The mixture A₅B in a two-dimensional trap, with Coulomb forces

Five bosons A of mass 1 and one particle B of mass 1 move in ℝ², each with p²/2m + ½mx² (ħ = ω = 1). A pair at distance r has V = 0.5/r for AA and V = 1.5/r for AB. E is the ground-state energy.

Bounds, including those on the pairs' levels, are rounded outwards (lower ones down, upper ones up). The gap and its percentage come from the printed numbers.

The total mass is 5 + 1 = 6. Post's identity makes H − 1 a sum of pair terms ½wp² + ½kr² + V, with k = mm′/6 and w = (m + m′)²/(6mm′). Bazley's projection certifies their levels.
pair | number | k | w | √(wk) | first order | level ≥
AA | 10 | 1/6 | 2/3 | 0.3333 | 0.3333 + 0.6267 | 0.7934
AB | 5 | 1/6 | 2/3 | 0.3333 | 0.3333 + 1.8800 | 1.3647
So E ≥ 1 + 10 × 0.7934 + 5 × 1.3647 = 15.7575.

The internal kinetic energy of A₅ can be reshared, since any normalized mix of pᵢ − P/N, pⱼ − P′/N′ and two species' relative momentum is conjugate to r, with P and P′ their total momenta. A share s from N bosons of total mass M gives like pairs w = 4s/M, and n unlike pairs √w = Σ√(s(N − 1)²/Mn) + √((M + M′)²/6MM′n). A gives 0.81 (was 5/6) to AA and 0.19 (was 1/6) to AB (0.33 s to optimize).
pair | w, rounded down | √(wk) | first order | level ≥
AA | 0.81 × 4/5 ≥ 0.64800 | 0.3286 | 0.3286 + 0.6311 | 0.7898
AB | [√(0.19 × 16/25) + √(6/25)]² ≥ 0.70326 | 0.3424 | 0.3424 + 1.8550 | 1.3722
Now E ≥ 1 + 10 × 0.7898 + 5 × 1.3722 = 15.7590.

From above take exp(−½Σar²), with a = 0.095 for AA and 0.04 for AB. A pair has ⟨r²⟩ = R and ⟨1/r⟩ = √(π/R), where R is its resistance in a network of conductances a. Modes within A have stiffness 5 × 0.095 + 1 × 0.04 = 0.515. Energies are rounded up.
pair | R | (1/2)a(1/m + 1/m′) | (1/2)kR | ⟨V⟩ | all such pairs
AA | 2/0.515 ≈ 3.8835 | 0.0950 | 0.3237 | 0.4498 | 8.6850
AB | (4/5)/0.515 + 1/0.2000 ≈ 6.5534 | 0.0400 | 0.5462 | 1.0386 | 8.1240
With the centre of mass, E ≤ 17.8090.

So 15.7590 ≤ E ≤ 17.8090. The gap 2.0500 is 21% of the trial state's Σ|⟨V⟩| = 9.69, and resharing gained little. Gaussians of the unrounded widths overshoot the reshared levels by totals of 0.6713 for AA and 1.3313 for AB, leaving 0.0474 for the trial state's extra kinetic energy and rounding.

Scaling every V gives:
V for AB | A's share to AB | Post | reshared | upper
0.3/r | 0.14 | 8.682 | 8.685 | 8.890
6/r | 0.17 | 32.009 | 32.009 | 40.709